Exactly solvable pieces for the spin-1 Heisenberg model on the J₁–J₂–J₃ triangular lattice, J = (1, 2/3, 1/3)

Spins 1 sit on the infinite J₁–J₂–J₃ triangular lattice. Its 2D cell has one site (A), and A(1,0) is A shifted by (1,0) cells. Each cell's nine bonds form three symmetry classes:
class 1, J₁ = 1: A–A(1,0), A–A(0,1), A–A(1,−1) (first neighbours, making a connected net)
class 2, J₂ = 2/3: A–A(1,1), A–A(2,−1), A–A(1,−2) (second neighbours, making separate nets)
class 3, J₃ = 1/3: A–A(2,0), A–A(0,2), A–A(2,−2) (third neighbours, making separate nets)
H = Σ J Sᵢ·Sⱼ counts each bond once, with ħ = 1. Bound the ground-state energy per site, e.

Decimal bounds are rounded outwards (lower ones down, upper ones up). Gaps and percentages come from the printed numbers.

Let cₖ be the mean of ⟨S·S⟩ over class k. The classes have 3, 3 and 3 bonds per site, so e = 3c₁ + 2c₂ + c₃. An operator inequality on a small piece, averaged over its symmetry copies, constrains c₁, c₂ and c₃ in any state. Minimizing e under such constraints gives a lower bound. A piece's sites are numbered as listed, and a sum of spins shares its letter with its quantum number.

Single bonds allow −2 ≤ c₁, c₂, c₃ ≤ 1, so e ≥ −12, with the optimum c = (−2, −2, −2).

Stars.
(a) On the twelve-arm star {A, A(1,0), A(−1,0), A(0,1), A(0,−1), A(2,0), A(−2,0), A(1,−1), A(−1,1), A(0,2), A(0,−2), A(2,−2), A(−2,2)}, K = S₂+…+S₁₃ and T = S₁+K give S₁·K = (1/2)T(T+1) − (1/2)K(K+1) − 1, with minimum −13 at (K, T) = (12, 11) (next −12 at (11, 10), then −11 at (10, 9)). Its six class-1 and six class-3 bonds give 6c₁ + 6c₃ ≥ −13, which the last optimum's −24 violates.
(b) The twelve-arm star {A, A(1,0), A(−1,0), A(0,1), A(0,−1), A(1,1), A(1,−1), A(−1,1), A(−1,−1), A(2,−1), A(−2,1), A(1,−2), A(−1,2)} has the levels of (a). Its six class-1 and six class-2 bonds give 6c₁ + 6c₂ ≥ −13, which the last optimum's −24 violates.
By (a) and (b), e = (1/6)(6c₁ + 6c₃) + (1/3)(6c₁ + 6c₂) ≥ −13/6 − 13/3 = −13/2, now at c = (−7/6, −1, −1).

Simplices.
(c) On the 6-site simplex {A, A(0,1), A(2,0), A(1,1), A(1,−1), A(2,−1)}, T = S₁+…+S₆ gives (the sum of all pairs' products among S₁, S₂, S₃, S₄, S₅, S₆) = (1/2)T(T+1) − 6, with minimum −6 at T = 0 (next −5 at 1, then −3 at 2). Its six class-1, six class-2 and three class-3 bonds give 6c₁ + 6c₂ + 3c₃ ≥ −6, which the last optimum's −16 violates.
(d) On the 7-site simplex {A, A(1,0), A(−1,0), A(0,1), A(0,−1), A(1,−1), A(−1,1)}, T = S₁+…+S₇ gives (the sum of all pairs' products among S₁, S₂, S₃, S₄, S₅, S₆, S₇) = (1/2)T(T+1) − 7, with minimum −7 at T = 0 (next −6 at 1, then −4 at 2). Its twelve class-1, six class-2 and three class-3 bonds give 12c₁ + 6c₂ + 3c₃ ≥ −7, which the last optimum's −23 violates.
By (c) and (d), e = (1/6)(6c₁ + 6c₂ + 3c₃) + (1/6)(12c₁ + 6c₂ + 3c₃) ≥ −1 − 7/6 = −13/6, now at c = (−1/6, −1, 1/3).

Complete multipartite pieces gain nothing, as c = (−1/6, −1, 1/3) still satisfies all 82 inequalities kept for these pieces, which aren't listed here.

Pieces with weighted inner bonds.
(e) On the 7-site simplex {A, A(1,0), A(−1,0), A(0,1), A(0,−1), A(1,−1), A(−1,1)}, K = S₂+…+S₇ and T = S₁+K give S₁·K + 2(the sum of all pairs' products among S₂, S₃, S₄, S₅, S₆, S₇) = (1/2)T(T+1) + (1/2)K(K+1) − 13, with minimum −12 at (K, T) = (0, 1) and (1, 0) (next −11 at (1, 1), then −9 at (1, 2) and (2, 1)). Its twelve class-1, six class-2 and three class-3 bonds, counted with their weights, give 18c₁ + 12c₂ + 6c₃ ≥ −12, which the last optimum's −13 violates.
By (e), e = (1/6)(18c₁ + 12c₂ + 6c₃) ≥ −2, now at c = (−34/105, −11/15, 46/105).

Trial states give upper bounds.
Point the spins in a plane, and turn them by 15° and 135° per cell along the two axes. Then c₁ = (1/3)cos 15° + (1/3)cos 120° + (1/3)cos 135°, c₂ = (2/3)cos 105° + (1/3)cos 150° and c₃ = (1/3)cos 30° + (1/3)cos 90° + (1/3)cos 120°, so e ≤ −1.0416.
Put A up, reversing with each step along the first axis. Then 2 of 3, 2 of 3 and 0 of 3 bonds are antiparallel, so c = (−1/3, −1/3, 1) and e ≤ −2/3 < −0.6666.
On each antiparallel bond, with i up and j down, now apply exp(−2iθ SˣᵢSʸⱼ), and write s = sin θ, u = cos θ. These gates commute, and a partner of spin S shortens a site's mean spin by u^(2S). Summing 2S over a site's partners gives m = 16. With g = uᵐ⁻¹, a gated bond's ⟨S·S⟩ is multiplied by gᵢgⱼ + s(gᵢ + gⱼ), and any other's by u^(2S) for each partner that its ends don't share:
  c₁ = (1/3)u⁸ − (2/3)u³⁰ − (4/3)su¹⁵
  c₂ = (1/3)u¹⁶ − (2/3)u³⁰ − (4/3)su¹⁵
  c₃ = (1/3)u¹⁶ + (2/3)u²⁰
At s = 0.1, c ≈ (−0.37683, −0.38944, 0.91050) and e ≤ −0.9988.
Or isolate the tetrahedron {A, A(1,0), A(0,1), A(1,−1)}, repeated by (2,−2) and (1,1). Rotation-averaged ground states make all other bonds vanish. On {A, A(1,0), A(0,1), A(1,−1)}, K = S₃+S₄ and T = S₁+S₂+K give S₁·S₂ + S₁·K + S₂·K + (2/3)S₃·S₄ = (1/2)T(T+1) − (1/6)K(K+1) − 10/3, with minimum −13/3 at (K, T) = (2, 0). So e ≤ (−13/3)/4 = −13/12 < −1.0833.

Each row keeps the pieces above it, except in the last column. Gaps run from the exact fractions above to the −13/12 of the product of pieces, relative to its magnitude.
pieces added | inequalities kept for these pieces (the strongest for each left side) | e ≥ | gap | e ≥ from these and single bonds
single bonds | 6 | −12.0000 | 1008% | −12.0000
stars | 7 | −6.5000 | 500% | −6.5000
simplices | 19 | −2.1667 | 100% | −2.1667
complete multipartite pieces | 82 | −2.1667 | 100% | −3.1396
pieces with weighted inner bonds | 9104 | −2.0000 | 85% | −2.0000
The last column also rests on:
  5c₁ + 6c₂ + 2c₃ ≥ −8, from equal weights on the complete multipartite graph of 1 + 1 + 2 + 2 sites {A, A(0,−1), A(1,0), A(−1,−1), A(−1,1), A(1,−2)}
  13c₁ + 7c₂ + 6c₃ ≥ −10, from equal weights on the complete multipartite graph of 1 + 1 + 1 + 1 + 2 + 2 sites {A, A(1,0), A(0,1), A(−1,1), A(−1,0), A(1,1), A(1,−1), A(−1,2)}
  for complete multipartite pieces, e = (15/43)(−c₃) + (5/43)(5c₁ + 6c₂ + 2c₃) + (8/43)(13c₁ + 7c₂ + 6c₃) ≥ −15/43 − 40/43 − 80/43 = −135/43
Of the inequalities kept in all rows together, 9205 aren't printed above, as no bound in the table needs them.

So −2.0000 ≤ e ≤ −1.0833. With e ≤ −13/12, single bonds and the lettered inequalities force −1.250 ≤ c₁ ≤ 0.917.

Varying J₃ alone also uses:
  19c₁ + 26c₂ + 2c₃ ≥ −25, from weights 10 (1–2), 4 (1–3, 1–4, 1–5, 1–6, 2–3, 2–4, 2–5, 2–6) and 1 (3–4, 3–5, 3–6, 4–5, 4–6) on the 6-site piece {A, A(1,1), A(1,0), A(0,1), A(2,−1), A(−1,2)}
  15c₃ ≥ −11, from weights 2 (1–2, 1–3, 1–4, 1–5, 1–6, 1–7) and 1 (2–3, 4–5, 6–7) on the three-triangle windmill {A, A(2,0), A(0,2), A(−2,0), A(−2,2), A(0,−2), A(2,−2)}
  15c₂ ≥ −11, from weights 2 (1–2, 1–3, 1–4, 1–5, 1–6, 1–7) and 1 (2–3, 4–5, 6–7) on the three-triangle windmill {A, A(1,1), A(2,−1), A(−1,−1), A(1,−2), A(−2,1), A(−1,2)}
  18c₁ + 6c₂ + 3c₃ ≥ −9, from weights 2 (1–2, 1–3, 1–4, 1–5, 1–6, 1–7) and 1 (2–3, 2–4, 2–5, 2–6, 2–7, 3–4, 3–5, 3–6, 3–7, 4–5, 4–6, 4–7, 5–6, 5–7, 6–7) on the 7-site simplex {A, A(1,0), A(−1,0), A(0,1), A(0,−1), A(1,−1), A(−1,1)}
  31c₁ + 17c₂ + 8c₃ ≥ −19, from weights 3 (5–6, 5–7, 5–8, 6–7, 6–8, 7–8) and 2 (1–5, 1–6, 1–7, 1–8, 2–3, 2–4, 2–5, 2–6, 2–7, 2–8, 3–4, 3–5, 3–6, 3–7, 3–8, 4–5, 4–6, 4–7, 4–8) on the 8-site piece {A(−1,2), A(2,0), A(1,−1), A(2,−1), A, A(1,0), A(0,1), A(1,1)}
  99c₁ + 51c₂ + 24c₃ ≥ −59, from weights 11 (5–6, 5–7, 5–8, 6–7, 6–8, 7–8), 6 (1–5, 1–6, 1–7, 1–8, 2–5, 2–6, 2–7, 2–8, 3–5, 3–6, 3–7, 3–8, 4–5, 4–6, 4–7, 4–8) and 4 (2–3, 2–4, 3–4) on the 8-site piece {A(−1,2), A(2,0), A(1,−1), A(2,−1), A, A(1,0), A(0,1), A(1,1)}
The bound is then a broken line:
J₃ | optimal c | e ≥
0 to 26/177 | (−25/59, −43/59, 1) | −161/59 + 3J₃
26/177 to 1/6 | (−43/105, −11/15, 97/105) | −283/105 + (97/35)J₃
1/6 to 8/33 | (−76/225, −11/15, 37/75) | −62/25 + (37/25)J₃
8/33 to 8/31 | (−1/3, −11/15, 19/40) | −37/15 + (57/40)J₃
8/31 to 1/3 | (−34/105, −11/15, 46/105) | −256/105 + (46/35)J₃
1/3 to 2 | (−9/55, −64/165, −11/15) | −19/15 − (11/5)J₃